Bounds on ground-state correlations in the Hubbard model with exchange on the square lattice with diagonal bonds at n = 2/3

Spin-½ electrons move on an infinite two-dimensional lattice. The bond vectors, in the lattice basis, are of two types:
  α (sides): (1,0), (0,1), with t = 1, J = −1
  β (diagonals): (1,1), (1,−1), with t = 0.5, J = −0.25
Each site has eight bonds.

  H = Σ_bonds [−t T_ij + J S_i·S_j] + Σ_sites U d_i,

with T_ij = Σ_σ (c†_iσ c_jσ + h.c.), n_i = n_i↑ + n_i↓, d_i = n_i↑ n_i↓ and S_i the spin at i. Here U = 4. There are n = 2/3 electrons per site, and e is the ground-state energy per site. What can be proved about ⟨d(00)⟩ and ⟨S(01)·S(10)⟩ and about other local means, in any ground state averaged over the translations and point symmetries of H? Sites are named by position, so 10 is the site at (1,0).

Bounds and proved ranges are rounded outwards (lower ends down, upper ends up). Percentages and ratios come from the printed numbers.

Averaging also over spin rotations changes none of the means bounded here. The state's expectation values (moments) have the given density, and obey four more kinds of constraint. Minimizing and maximizing a mean over all symmetric moments that do so is a semidefinite program, whose dual certifies the range.

Positivity: ⟨O†O⟩ ≥ 0 for every O on one bond, and for all linear combinations of the following. Operators are taken from windows: those of radius 0 to 3, counted in bonds, around the sites 00 01 10 hold 3, 15, 35 and 63 sites. The largest supplies c_i; b_i. That of radius 0 supplies S_i; {n_i, n_i²}; c_i c_i; c†_i c_j; c_i c_j; ñ_i c_j; S_i c_j; c†_i c_j c_j; S_i S_j; S_i b_j. Here a pair i, j is a bond; ñ_i = n_i − 1; b_iσ = (2n_i,−σ − 1)c_iσ. Adjoints and all spin components are included. Positivity is also imposed for all O on the sites 00 01 10 11. These involve 817 moments and give e ≥ −1.535.

Energy: a ground state lies below every trial state. Uncorrelated sites, filled at random so as to minimize just the on-site terms, have energy 0. A Hartree–Fock state with no appreciable local spins and about equal densities on all sites gives e ≤ −1.288. Separate strips holding 3/4 of the bonds, in matrix-product states of bond dimension 50, give e ≤ −1.155. So the moments' energy is held below −1.288.

Stationarity: ⟨[H, O]⟩ = 0 for every number-conserving O. A search among O of low degree gave nine independent equations with no new moments, raising the bound to −1.534.

Stability: the state is a ground state of H − μN for some chemical potential μ, so ⟨O†[H − μN, O]⟩ ≥ 0. This is imposed for linear combinations of one-site operators from the window of radius 0. Since μ is unknown, they have to conserve N. For Hermitian O it is the sum rule ⟨[O, [H, O]]⟩ ≥ 0, and with X_ij = Σ_σ (c†_iσ c_jσ + h.c.) n_i,−σ:
  O = n(00) gives 4⟨T(00,01)⟩ + 2⟨T(00,11)⟩ ≥ 0;
  O = d(00) gives 4⟨X(00,01)⟩ + 2⟨X(00,11)⟩ ≥ 0;
  O = Sᶻ(00) gives ⟨T(00,01)⟩ + (8/3)⟨S(00)·S(01)⟩ + 0.5⟨T(00,11)⟩ + (2/3)⟨S(00)·S(11)⟩ ≥ 0.

The table has the proved ranges as constraints are added, and then as some are weakened again.
constraints | ⟨d(00)⟩ | ⟨S(01)·S(10)⟩ | seconds
single bonds and energy | 0.000 to 0.293 | −0.500 to 0.167 | 0.1
positivity and energy | 0.002 to 0.136 | −0.245 to 0.105 | 18
+ stationarity | 0.006 to 0.126 | −0.241 to 0.105 | 17
+ stability | 0.006 to 0.126 | −0.241 to 0.105 | 15
no energy ceiling | 0.000 to 0.334 | −0.433 to 0.167 | 13
no energy ceiling and no stability | 0.000 to 0.334 | −0.473 to 0.167 | 11
For ⟨d(00)⟩, stationarity narrows the range by 10%. With no ceiling it is 2.8 times as wide. For ⟨S(01)·S(10)⟩, stationarity narrows the range by 1.1%. With no ceiling it is 1.7 times as wide, and there stability cuts 6.3% of the range.

With all constraints, and P_ij = c†_i↑ c†_i↓ c_j↓ c_j↑ + h.c., the proved ranges are these, beside uncertified values.
mean | bonds apart | proved range | best trial state
⟨d(00)⟩ | 0 | 0.006 to 0.126 | 0.111
⟨T(01,10)⟩ | 1 | 0.038 to 0.612 | 0.357
⟨T(00,01)⟩ | 1 | 0.329 to 0.760 | 0.742
⟨S(01)·S(10)⟩ | 1 | −0.241 to 0.105 | −0.012
⟨S(00)·S(01)⟩ | 1 | −0.139 to 0.092 | −0.052
⟨n(00) n(01)⟩ | 1 | 0.223 to 0.557 | 0.376
⟨n(01) n(10)⟩ | 1 | 0.204 to 0.646 | 0.428
⟨P(01,10)⟩ | 1 | −0.143 to 0.170 | 0.016
⟨P(00,01)⟩ | 1 | −0.067 to 0.154 | 0.069

The sign of the spin correlation is left open for ⟨S(01)·S(10)⟩ and ⟨S(00)·S(01)⟩. The energy itself is known to 19% of the 1.288 gained over the uncorrelated sites: −1.534 ≤ e ≤ −1.288.